Two biased qubits with XX coupling, and one mode with bond coupling

With Pauli matrices X, Y, Z and an untruncated oscillator a, in units of a's quantum,
H = 0.25(X₁ + X₂) + Z₁ + Z₂ + 0.5X₁X₂ + a†a + 0.8X₁X₂(a + a†).
Bound the ground energy E from below, by sums of squares and by constraints on the ground state's moments.

Bounds are rounded outwards (lower ones down, upper ones up). Gaps and percentages come from the printed numbers, unless stated otherwise.

H is real and commutes with the relabelling (2 → 1, 1 → 2). A Ritz state with up to 8 quanta gives E ≤ −2.27650575, which is S ≈ 0.178 below the uncoupled level at −2.099. Dropping the square A†A with A = 0.8X₁X₂ + a leaves −0.64 + 0.25(X₁ + X₂) + Z₁ + Z₂ + 0.5X₁X₂, so E ≥ −2.7386, a gap of 2.6 S.

Any other squares A†A may be dropped too, if what remains acts on the qubits alone. Letting A combine a, a† and qubit operators of the same symmetry gives −2.2885, closing 97% of that gap. Further terms in A, the best pair first, with the runners-up in brackets:
Y₁Y₂a and Y₁Y₂a†: −2.2825, 99% closed (in their place, the pair with X₁X₂a would reach about −2.2831 and that with (Z₁a + Z₂a) −2.2885).
(X₁Z₂a + Z₁X₂a) and (X₁Z₂a† + Z₁X₂a†): −2.2809, 99% closed (in their place, the pair with X₁X₂a would reach about −2.2824 and that with Z₁Z₂a −2.2824).

Pruned and rounded, such a certificate is H = R + Σ Qᵢⱼvᵢ†vⱼ, with Q positive semidefinite and given by its lower triangle:
v = (Z₁ + Z₂, X₁X₂, i(X₁Y₂ + Y₁X₂), i(Y₁Z₂ + Z₁Y₂), a, a†),
Q = [0.018; −0.088, 1.082; 0.051, −0.489, 0.235; 0.009, −0.09, 0.043, 0.009; 0.04, 0.521, −0.145, −0.027, 0.899; −0.04, 0.279, −0.145, −0.027, 0, 0.101].
Expanding reproduces H's terms with oscillators, here up to adjoints and relabelling:
X₁X₂a: 0.521 + 0.279 = 0.8
a†a: 0.899 + 0.101 = 1
Z₁a: 0.04 − 0.04 = 0
iX₁Y₂a: 0.145 − 0.145 = 0
iY₁Z₂a: 0.027 − 0.027 = 0
What remains is R = −1.707 + 0.25(X₁ + X₂) + 0.022(Z₁ + Z₂) + 0.278X₁X₂ + 0.068(X₁Z₂ + Z₁X₂) + 0.204Y₁Y₂ − 0.506Z₁Z₂, whose lowest eigenvalue gives E ≥ −2.3. This short version closes 95% of the first gap.

Allowing every A that is linear in the oscillator is the same as minimizing ⟨H⟩ over moments of degree 2 with all ⟨A†A⟩ ≥ 0, and gives −2.27692. An eigenstate also has ⟨[H, O]⟩ = 0, which that optimum violates. Of the most violated cases, these four gain most, with shares from unrounded bounds:
[H, iY₁Z₂a†a] = 0.8i(Z₁Y₂a − Z₁Y₂a†) + 2X₁Z₂a†a + 0.5(Y₁Y₂a†a − Z₁Z₂a†a) has the mean −0.0068. Imposed alone, it closes 57% of what is left.
[H, X₁a²] = −1.6X₂a − 2X₁a² + 2iY₁a² has the mean −0.023. Imposed alone, it closes 54% of what is left.
[H, iY₁Z₂a²] = −1.6iZ₁Y₂a + 2X₁Z₂a² + 0.5(Y₁Y₂a² − Z₁Z₂a²) − 2iY₁Z₂a² has the mean −0.021. Imposed alone, it closes 48% of what is left.
[H, Y₁Y₂a²] = 1.6Z₁Z₂a − 2i(X₁Y₂a² + Y₁X₂a²) − 2Y₁Y₂a² + 0.5i(Y₁Z₂a² + Z₁Y₂a²) has the mean 0.030. Imposed alone, it closes 17% of what is left.
A ground state has ⟨O†[H, O]⟩ ≥ 0 as well, since O cannot lower its energy. One case limits the fourth moment:
O = a²: ⟨1.6X₁X₂a†²a + 2a†²a²⟩ ≤ 0.

In the table O runs over the products whose commutator fits the degree, and ⟨Oᵢ†[H, Oⱼ]⟩ is a positive matrix. A row keeps the bound from a subset of its constraints if that came out higher.
constraints | moments | lower bound | gap/S | time
degree 2: squares | 33 | −2.27692 | 0.0023 | 10 ms
and [H, O] | 33 | −2.27650639 | 3.6e-6 | 20 ms
and O†[H, O] | 33 | −2.27650639* | 3.6e-6 | 60 ms
degree 4: squares alone | 80 | −2.27692 | 0.0023 | 50 ms
and O†[H, O] for O = a² | 80 | −2.2765101 | 2.4e-5 | 40 ms
and [H, O] | 80 | −2.27650591 | 9.0e-7 | 50 ms
and O†[H, O] | 80 | −2.27650577* | 1.1e-7 | 0.2 s
*Proved, but the solver was too inaccurate to tell whether these constraints give more.
Squares of degree 4 alone gain nothing, as their quartic terms cannot cancel. The solver's residuals are bounded with the ground state's ‖aᵏψ‖ ≤ 0.8ᵏ, which follows from taking those powers for O. Maximizing ⟨H⟩ under the last row's constraints gives E ≤ −2.2765057 with no trial state.

With ⟨H⟩ held below the Ritz bound, the sixth row encloses these moments of the equal mixture of ground states:
moment | first row's optimum (uncertified) | proved
⟨X₁⟩ | −0.124 | [−0.1238, −0.1237]
⟨Z₁⟩ | −0.871 | [−0.8711, −0.8710]
⟨X₁X₂⟩ | −0.333 | [−0.3338, −0.3337]
⟨X₁X₂a⟩ | −0.267 | [−0.2651, −0.2650]
⟨a²⟩ | 0.214 | [0.2120, 0.2121]
⟨a†a⟩ | 0.120 | [0.1184, 0.1185]